Testing a 2-RDM bound against second-order perturbation theory: 8 electrons in 7 orbitals of the molecule C=CCOC=C

The molecule C₅H₈O (SMILES C=CCOC=C, with its heavy atoms numbered from the left). Bond lengths in Å: C1–C2 1.32; C1–H8 1.08. We keep 8 electrons in 7 localized RHF/6-31G orbitals, and freeze the other 38. Filled in the mean field: 1 = σ(C1–C2), 2 = σ(C1–H8), 3 = p(O), 4 = π(C1–C2). Empty: 5 = π*(C1–C2), 6 = σ*(C1–H8), 7 = σ*(C1–C2).

H = Σ h_pq E_pq + ½ Σ (pq|rs)(E_pq E_rs − δ_qr E_ps), where E_pq = a_p†a_q + b_p†b_q, and a and b annihilate up and down electrons. Our bounds are for this finite model, defined by these rounded integrals, with h_pq = h_qp, (pq|rs) = (qp|rs) = (rs|pq) and all others zero. Repulsion integrals under 6 were replaced by their mean field. All energies are in millihartree.
h11 = −3784, h22 = −3168, h33 = −2230, h44 = −2880, h55 = −2677, h66 = −2279, h77 = −2466, h12 = −124, h13 = 1, h16 = −31, h17 = −119, h26 = −355, h27 = −80, h34 = −2, h45 = −133, h56 = 1, h57 = −6, h67 = −55
(11|11) = 762, (11|22) = 413, (11|33) = 177, (11|44) = 513, (11|55) = 522, (11|66) = 425, (11|77) = 683, (22|22) = 691, (22|33) = 128, (22|44) = 374, (22|55) = 394, (22|66) = 645, (22|77) = 426, (33|33) = 741, (33|44) = 177, (33|55) = 184, (33|66) = 129, (33|77) = 181, (44|44) = 450, (44|55) = 465, (44|66) = 371, (44|77) = 496, (55|55) = 505, (55|66) = 393, (55|77) = 528, (66|66) = 651, (66|77) = 436, (77|77) = 667
(12|12) = 16, (14|14) = 64, (15|15) = 25, (16|16) = 19, (17|17) = 144, (24|24) = 19, (25|25) = 25, (26|26) = 159, (27|27) = 21, (45|45) = 139, (46|46) = 12, (47|47) = 27, (56|56) = 18, (57|57) = 42, (67|67) = 23
(11|16) = −8, (11|26) = 105, (11|27) = 33, (22|12) = 24, (22|16) = 27, (22|17) = 85, (22|45) = 110, (22|67) = 7, (33|17) = −20, (33|26) = 12, (33|45) = −33, (44|26) = 75, (44|27) = 17, (55|17) = −7, (55|26) = 86, (55|27) = 16, (55|45) = −9, (66|12) = 17, (66|16) = 20, (66|17) = 92, (66|26) = −11, (66|45) = 107, (77|16) = −6, (77|26) = 109, (77|27) = 24
(12|16) = 16, (12|17) = 13, (12|26) = 6, (12|27) = 12, (12|45) = 11, (12|67) = 14, (14|24) = 12, (14|25) = 18, (14|46) = 8, (14|56) = 13, (14|57) = 47, (15|24) = 9, (15|25) = 7, (15|46) = 6, (15|47) = 26, (15|56) = 7, (16|27) = 13, (16|45) = 6, (16|67) = 18, (17|26) = 38, (17|27) = −9, (17|45) = 108, (17|67) = −7, (24|25) = 21, (24|46) = 13, (24|47) = 8, (24|56) = 16, (24|57) = 8, (25|46) = 15, (25|47) = 6, (25|56) = 18, (25|57) = 13, (26|45) = 36, (26|67) = −9, (27|45) = −11, (27|67) = 18, (45|67) = −7, (46|47) = 6, (46|56) = 14, (46|57) = 6, (47|56) = 6, (56|57) = 9

To see why a bound on the energy E of the lowest singlet is loose, we weaken the correlation. Let F = Σ ε_p n_p, where ε is the diagonal of the Fock matrix, and replace H by F + λ(H − F). Does the bound get the energy right to second order in λ, and which conditions make it do so? The variational 2-RDM (two-electron reduced density matrix) lower bound, or bootstrap, is a semidefinite program. Its unknowns are the one- and two-body moments (expectation values), and it minimizes ⟨H⟩ under conditions that the true state meets. The moments that it finds, the minimizer, need not be those of any state. They can be taken real, and averaged over spin rotations. We start with the sum rules ⟨N⟩ = 8, ⟨E_pq N⟩ = 8⟨E_pq⟩ and ⟨S²⟩ = 0, and with ⟨O†O⟩ ≥ 0 for every O that removes two electrons (the P condition), adds two (Q) or moves one (G). At each step we try further conditions, shortlist them by their results, and from that list keep the cheapest that gains at least three quarters as much as the best, as λ → 0 when we aim at weak coupling and otherwise at λ = 1.

For orbital 1, say, α1 = a1†a1, β1 = b1†b1, α1′ = 1 − α1, n1 = E11, m1 = 2 − n1, S1 is its spin, and z1 and s1 project on zero and single occupation. A configuration lists the number of electrons in each orbital. The upper bound comes from a trial state, here the lowest singlet eigenvector, at −14618.874. Its main configurations, with their weights rounded down, are 2222000 94.8%, 2220200 3.0%, 1221101 0.76%, 2022020 0.73%, 0222002 0.24%, 2121110 0.15%. Numbers are computed in floating point unless they are called proved. Proved bounds are rounded outwards. Unproved energies and gains can be off by 1 in their last digit, as we round them so that they add up. Working uses the printed numbers, an expectation value given without working uses the unrounded moments, and a 0 may be a small number rounded.

The ε_p = h_pp + Σ_i [2(pp|ii) − (pi|pi)], summed over filled i, are −896, −682, −525, −385, 264, 671 and 914. The mean-field determinant has ⟨H⟩ = −14550.
Second-order perturbation theory lowers the energy by λ² times the sum over excitations of a squared matrix element divided by the rise in F. That is 4(26² − 26·108 + 108²)/2459 ≈ 15.51 for 14→57, 139²/1298 ≈ 14.89 for 44→55, 159²/2706 ≈ 9.34 for 22→66, 144²/3620 ≈ 5.73 for 11→77, 4(15² − 15·36 + 36²)/2002 ≈ 1.96 for 24→56, 4(13² − 13·38 + 38²)/3163 ≈ 1.42 for 12→67, 4(6² − 6·(−11) + 11²)/2245 ≈ 0.40 for 24→57, 25²/1892 ≈ 0.33 for 22→55 and 1.06 for the rest, which add up to 50.64.

At λ = 1, ½ and ¼, the lowest singlet's energy less the determinant's, divided by λ², is −68.874, −57.890 and −53.946. The gaps that P, Q and G leave, divided by λ², are 4.740, 3.031 and 2.540. Their limit as λ → 0 comes from another semidefinite program, for the first- and second-order changes in the moments, and is 2.225. It isn't zero, so P, Q and G get even the second-order energy wrong.

Step 1. We aim at weak coupling, and look at λ = ¼, with the lowest eigenvector there as the trial state. We show a few of the moments, rounded, in units of 10⁻⁶. We mostly pick ones that differ a lot from the trial state's, or that a test below depends on.
moment | meaning | trial state | minimizer
z2 | σ(C1–H8) empty | 269 | 328
m1m2 | holes in σ(C1–C2) times holes in σ(C1–H8) | 32 | 589
m1n6 | holes in σ(C1–C2) times electrons in σ*(C1–H8) | 41 | 587
S1·S2 | spin correlation of σ(C1–C2) and σ(C1–H8) | −13 | −63
E62² | a pair from σ(C1–H8) to σ*(C1–H8) | −31961 | −34648
E42E65 | electrons from σ(C1–H8) to π(C1–C2) and from π*(C1–C2) to σ*(C1–H8) | −735 | −983
E51E74 | electrons from σ(C1–C2) to π*(C1–C2) and from π(C1–C2) to σ*(C1–C2) | 10463 | 9051
Against the trial state, the minimizer changes the terms of H that move no electrons by +0.164. Among the others, it saves most on moving a pair from σ(C1–H8) to σ*(C1–H8) (−0.107), then two electrons from σ(C1–C2) and π(C1–C2) to π*(C1–C2) and σ*(C1–C2) (−0.066).
With K = n5 + n6 + n7 electrons excited, ⟨K(K − 1)⟩/⟨K⟩ would be 1 for double excitations alone. It is 1.00 in the trial state and 1.55 in the minimizer, whose excitations come in larger bunches.

To leading order, a double excitation's probability is the square of its amplitude, the moment that moves two electrons from given filled to given empty spin orbitals. So the sum of those squares, divided by half the number of excited electrons, should be at most 1 to that order. It is 0.999 in the trial state and 1.066 in the minimizer, which gets more amplitude than it pays for in excited electrons.

To find the numbered tests, we scan thousands of simple inequalities at the minimizer, and pick a few that it breaks, favouring short ones with a large estimated gain.

(1) X = β1′ + β2′ − α2′ takes integer values, so X(X − 1) ≥ 0.
⟨½X(X − 1)⟩ = ⟨α2′ − β1′α2′ + β1′β2′ − α2′β2′⟩ = 347 − 168 + 126 − 328 = −23, which is impossible. The trial state gives 46. Mixing in 23/69 ≈ 33% of the trial state would repair it, so alone it can close at most that much of the gap.

Erdahl's T2 condition is ⟨O†O + OO†⟩ ≥ 0 for any sum O of products of a creator followed by two annihilators. The three-body terms cancel.
(2) This tests the amplitude for moving two electrons from σ(C1–H8) and π*(C1–C2) to π(C1–C2) and σ*(C1–H8) with the T2 operators u = b2†a2a6 and v = b4†a2a5, writing (u,v) for ⟨u†v + vu†⟩.
(u,u) = ⟨α2β2′α6 + α2′β2α6′⟩ = ⟨α2′ − α2′β2′ − α2′α6 + β2′α6⟩ = 347 − 328 − 342 + 321 = −2, which is already impossible
(v,v) = ⟨α2β4′α5 + α2′β4α5′⟩ = ⟨α2′ − α2′β4′ − α2′α5 + β4′α5⟩ = 347 − 86 − 115 + 937 = 1083
(u,v) = ⟨−a6†b4†b2a5⟩ = 198
For O = 8u − v, (O,O) = 64(−2) + 1083 − 16(198) = −2213, which is impossible. The trial state gives 774.

T1 is like T2, but for products of three annihilators. T2′ extends T2 by letting each of its two squares add its own single annihilators, on any of the same orbitals, to O. Braces limit O to some orbitals. Three sets in braces give the orbitals for each of O's three factors. Doublet or quartet limits O to that spin.
A condition's cost is its number of Lagrange multipliers: one for an equation or inequality, and r(r + 1)/2 for each spin block with r rows, which makes 3724 for P, Q and G.
Several candidates are chosen in advance, with each factor on all the filled or all the empty orbitals. They include two blocks of T2′ that we already expect, together, to get the second order right. To search for good orbitals for another condition, we estimate the gains of many choices at the λ that we look at, solve with up to three of the most promising, and list the best at that λ. Other candidates may just take the orbitals of a numbered test. In all we solve with 18 conditions, and list 12.
condition | cost | gap/λ² at 1 | at ½ | at ¼ | as λ → 0
(1) alone | 1 | 4.739 | 3.014 | 2.524 | 2.218
(2) with any coefficients | 3 | 4.144 | 2.632 | 2.226 | 1.976
quartet T1 | 630 | 4.176 | 2.646 | 2.234 | 1.965
T1 on {1,2,3,4}{5,6,7}{5,6,7} | 744 | 2.330 | 1.206 | 0.964 | 0.877
T2 on {1,2,3,4}†{5,6,7}{5,6,7} | 744 | 4.740 | 3.031 | 2.540 | 2.225
T2 on {2,4,6}†{2,6}{1,5,6,7} | 1266 | 3.373 | 1.855 | 1.514 | 1.332
quartet T2 on {2,4,5,6,7} | 1275 | 2.620 | 1.509 | 1.233 | 1.075
T2′ on {1,2,3,4}†{5,6,7}{5,6,7} | 1353 | 3.085 | 1.429 | 0.980 | 0.702
T2′ on {1,2,6}†{1,6,7}{2,6,7} | 1446 | 3.152 | 1.646 | 1.280 | 1.071
T2′ on {5,6,7}†{1,2,3,4}{1,2,3,4} | 2124 | 2.675 | 1.270 | 0.873 | 0.619
T2′ on {1,2,3,4}†{5,6,7}{5,6,7} plus T2′ on {5,6,7}†{1,2,3,4}{1,2,3,4} | 3477 | 2.116 | 0.652 | 0.269 | 0.000
T2 on {1,2,3,4}†{1,2,3,4}{5,6,7} | 5832 | 2.525 | 1.224 | 0.907 | 0.732
The cheapest that gets the second order right, to these digits, is T2′ on {1,2,3,4}†{5,6,7}{5,6,7} plus T2′ on {5,6,7}†{1,2,3,4}{1,2,3,4}. We keep T2′ on {1,2,3,4}†{5,6,7}{5,6,7} plus T2′ on {5,6,7}†{1,2,3,4}{1,2,3,4}.

Step 2. We aim at full strength, and look at λ = 1. The unit is now 10⁻⁴.
moment | meaning | trial state | minimizer
m1m2 | holes in σ(C1–C2) times holes in σ(C1–H8) | 9 | 136
m2n7 | holes in σ(C1–H8) times electrons in σ*(C1–C2) | 14 | 121
S1·S6 | spin correlation of σ(C1–C2) and σ*(C1–H8) | 1 | 15
S2·S7 | spin correlation of σ(C1–H8) and σ*(C1–C2) | 0 | 15
E54² | a pair from π(C1–C2) to π*(C1–C2) | −3433 | −3507
Against the trial state, the minimizer changes the terms of H that move no electrons by +3.91. Among the others, it saves most on moving a pair from π(C1–C2) to π*(C1–C2) (−1.04), then two electrons from σ(C1–C2) and π(C1–C2) to π*(C1–C2) and σ*(C1–C2) (−0.84), then a pair from σ(C1–C2) to σ*(C1–C2) (−0.60).
⟨K(K − 1)⟩/⟨K⟩ is 1.41, against 1.05 in the trial state.

(3) This tests the spins and occupations of σ(C1–H8), σ*(C1–H8) and σ*(C1–C2) with the T1 operators u = a1a7b7, v = a2a6b7 and w = b2a6a7.
(u,u) = ⟨α1α7β7 + α1′α7′β7′⟩ = ⟨α1′ − α1′α7 − α1′β7 + α7β7⟩ = 76 − 70 − 39 + 37 = 4
(v,v) = ⟨α2α6β7 + α2′α6′β7′⟩ = ⟨α2′ − α2′α6 − α2′β7 + α6β7⟩ = 101 − 94 − 35 + 23 = −5, which is already impossible
(w,w) = ⟨β2α6α7 + β2′α6′α7′⟩ = ⟨β2′ − β2′α6 − β2′α7 + α6α7⟩ = 101 − 90 − 35 + 21 = −3, which is already impossible
(u,v) = ⟨a1†a7†a6a2⟩ = 2
(u,w) = ⟨a1†b7†b2a6⟩ = −9
(v,w) = ⟨−a2†b7†b2a7⟩ = 10
For O = u − v + w, (O,O) = 4 + (−5) + (−3) − 2(2) + 2(−9) − 2(10) = −46, which is impossible. The trial state gives 20. So alone it can close at most 46/66 ≈ 70% of the gap.

(4) W = S5·S6 − 3 S1·S6 vanishes unless σ*(C1–H8) has an unpaired electron. If only orbital 5 has one too, W ≥ −¾, and if only 1 has, W ≥ −¾. If both have, W is −½ in the quartet and ½ ± ½√13 in the doublets. So, rounding down, W ≥ −(11/8) s6.
⟨(11/8) s6 + S5·S6 − 3 S1·S6⟩ = (11/8)(11) + (−8) − 3(15) ≈ −38, which is impossible. The trial state gives 15.4.

We can ask that a few orbitals have a positive reduced density matrix, with only the electron numbers and spins that the other orbitals can complete. Its higher moments are new unknowns, shared with any other condition on those orbitals.
We solve with 9 conditions, and list 8.
condition | cost | gap/λ² at 1 | at ½ | at ¼ | as λ → 0
(3) alone | 1 | 2.058 | 0.637 | 0.264 | 0.000
density matrix of {1,5,6} | 105 | 2.071 | 0.645 | 0.268 | 0.000
quartet T1 | 630 | 1.990 | 0.613 | 0.255 | 0.000
T1 on {1,2,3,4}{1,2,3,4}{5,6,7} | 1347 | 1.502 | 0.378 | 0.134 | 0.000
T1 on {1,5,6,7}{1,2,4,6,7}{2,4,5,6,7} | 2556 | 0.549 | 0.130 | 0.045 | 0.000
T2 on {1,2,4,5,6,7}†{6}{1,2,4,5,6,7} | 2676 | 1.398 | 0.375 | 0.148 | 0.000
T2 on {5,6,7}†{1,2,3,4}{5,6,7} | 3294 | 1.663 | 0.466 | 0.178 | 0.000
T2 on {1,2,3,4}†{1,2,3,4}{5,6,7} | 5832 | 1.619 | 0.422 | 0.154 | 0.000
We keep T1 on {1,5,6,7}{1,2,4,6,7}{2,4,5,6,7}.

In one more step we find no promising test that differs much from the earlier ones. We solve with 10 conditions, but the one that we would keep narrows the gap at λ = 1 by only 5%. We stop without it.

At λ = 1 the gap is now 0.549, and the error in the second-order energy has gone from 2.225 to 0.000. Leaving out each addition in turn would lose 0.283 and 1.567 at λ = 1. For comparison, P, Q and G would leave 0.772 with all of T1 at a cost of 6958, or 0.091 with all of T2′ at a cost of 74781.

For the conditions that we kept, the Lagrange multipliers write H as a constant plus terms with nonnegative expectation values (a sum-of-squares certificate, too long to print). Rounding them and the trial state, checking in exact arithmetic and rounding the result outwards proves −14619.423 ≤ E ≤ −14618.874.
Evaluating the certificate in the trial state shows where the remaining gap is, rounded so as to add up: 0.009 in P, 0.019 in Q, 0.280 in G, 0.054 in T2′ on {1,2,3,4}†{5,6,7}{5,6,7} plus T2′ on {5,6,7}†{1,2,3,4}{1,2,3,4} and 0.187 in T1 on {1,5,6,7}{1,2,4,6,7}{2,4,5,6,7}.